The mixture A₃B₂C in a one-dimensional trap, with contact forces

Three bosons A of mass 6, two bosons B of mass 1 and one particle C of mass 6 move in ℝ, each with p²/2m + ½mx² (ħ = ω = 1). A pair at distance r has V = 0.25δ(r) for AA, V = 0.5δ(r) for AB, V = −0.5δ(r) for AC, V = 0.5δ(r) for BB and V = 0.5δ(r) for BC. E is the ground-state energy.

Bounds, including those on the pairs' levels, are rounded outwards (lower ones down, upper ones up). The gap and percentages come from the printed numbers.

The total mass is 18 + 2 + 6 = 26. Post's identity makes H − 1/2 a sum of pair terms ½wp² + ½kr² + V, with k = mm′/26 and w = (m + m′)²/(26mm′). For gδ(r) the lowest level is η√(wk), where 2Γ(¾ − η/2)/Γ(¼ − η/2) = −γ and γ = g/(w³k)^¼.
pair | number | k | w | √(wk) | γ | η | level ≥
AA | 3 | 18/13 | 2/13 | 0.4615 | 0.9382 | 0.8761 | 0.4043
AB | 6 | 3/13 | 49/156 | 0.2692 | 1.7194 | 1.0421 | 0.2805
AC | 3 | 18/13 | 2/13 | 0.46154 | −1.87639 | −1.69608 | −0.7829
BB | 1 | 1/26 | 2/13 | 0.07692 | 4.5962 | 1.2807 | 0.0985
BC | 2 | 3/13 | 49/156 | 0.2692 | 1.7194 | 1.0421 | 0.2805
So E ≥ 0.5 + 3 × 0.4043 + 6 × 0.2805 − 3 × 0.7829 + 0.0985 + 2 × 0.2805 = 1.7067.

The internal kinetic energy of A₃ and B₂ can be reshared, since any normalized mix of pᵢ − P/N, pⱼ − P′/N′ and two species' relative momentum is conjugate to r, with P and P′ their total momenta. A share s from N bosons of total mass M gives like pairs w = 4s/M, and n unlike pairs √w = Σ√(s(N − 1)²/Mn) + √((M + M′)²/26MM′n). A gives 0.239 (was 9/13) to AA, 0.024 (was 1/13) to AB and 0.737 (was 3/13) to AC; B gives 0.664 (was 9/13) to AB, 0.126 (was 1/13) to BB and 0.21 (was 3/13) to BC (60 ms to optimize).
pair | w, rounded down | √(wk) | γ | η | level ≥
AA | 0.239 × 2/9 ≥ 0.053111 | 0.2712 | 2.083 | 1.0950 | 0.2969
AB | [√(0.024 × 1/27) + √(0.664 × 1/12) + √(25/351)]² ≥ 0.28294 | 0.2555 | 1.860 | 1.0639 | 0.2718
AC | [√(0.737 × 2/27) + √(8/117)]² ≥ 0.24516 | 0.5826 | −1.323 | −0.7644 | −0.4454
BB | 0.126 × 2 ≥ 0.25200 | 0.09845 | 3.174 | 1.2022 | 0.1183
BC | [√(0.21 × 1/4) + √(4/39)]² ≥ 0.30182 | 0.2639 | 1.7716 | 1.0504 | 0.2772
Now E ≥ 0.5 + 3 × 0.2969 + 6 × 0.2718 − 3 × 0.4454 + 0.1183 + 2 × 0.2772 = 2.3580.

From above take exp(−½Σar²), with a = 0.97 for AA, 0.12 for AB, 3.3 for AC, −0.014 for BB and 0.12 for BC. A pair has ⟨r²⟩ = (1/2)R and ⟨δ⟩ = 1/√(πR), where R is its resistance in a network of conductances a. Modes within A have stiffness 3 × 0.97 + 2 × 0.12 + 1 × 3.3 = 6.45 and within B have stiffness 3 × 0.12 − 2 × 0.014 + 1 × 0.12 = 0.452. Energies are rounded up.
pair | R | (1/4)a(1/m + 1/m′) | (1/4)kR | ⟨V⟩ | all such pairs
AA | 2/6.45 ≈ 0.3101 | 0.0809 | 0.1074 | 0.2533 | 1.3248
AB | (2/3)/6.45 + (1/2)/0.452 + 1/0.9543 ≈ 2.257 | 0.0350 | 0.1303 | 0.1878 | 2.1186
AC | (2/3)/6.45 + 1/10.08 ≈ 0.2026 | 0.2750 | 0.0702 | −0.6267 | −0.8445
BB | 2/0.452 ≈ 4.425 | −0.0070 | 0.0426 | 0.1342 | 0.1698
BC | (1/2)/0.452 + 1/0.9112 ≈ 2.204 | 0.0350 | 0.1272 | 0.1901 | 0.7046
With the centre of mass, E ≤ 3.9733.

So 2.3580 ≤ E ≤ 3.9733. The gap 1.6153 is 38% of the trial state's Σ|⟨V⟩| = 4.28, and resharing closed 29% of Post's. Gaussians of the unrounded widths overshoot the reshared levels by totals of 0.3199 for AA, 0.4658 for AB, 0.5744 for AC, 0.0727 for BB and 0.1487 for BC, leaving 0.0338 for the trial state's extra kinetic energy and rounding. Whether E is above the free 3 stays open.

Changing only AB gives:
V for AB | A's share to AB | Post | reshared | upper
−0.5δ(r) | 0.207 | −2.245 | −1.342 | 1.119
0.25δ(r) | 0.014 | 1.402 | 2.071 | 3.384
δ(r) | 0.042 | 1.995 | 2.635 | 5.024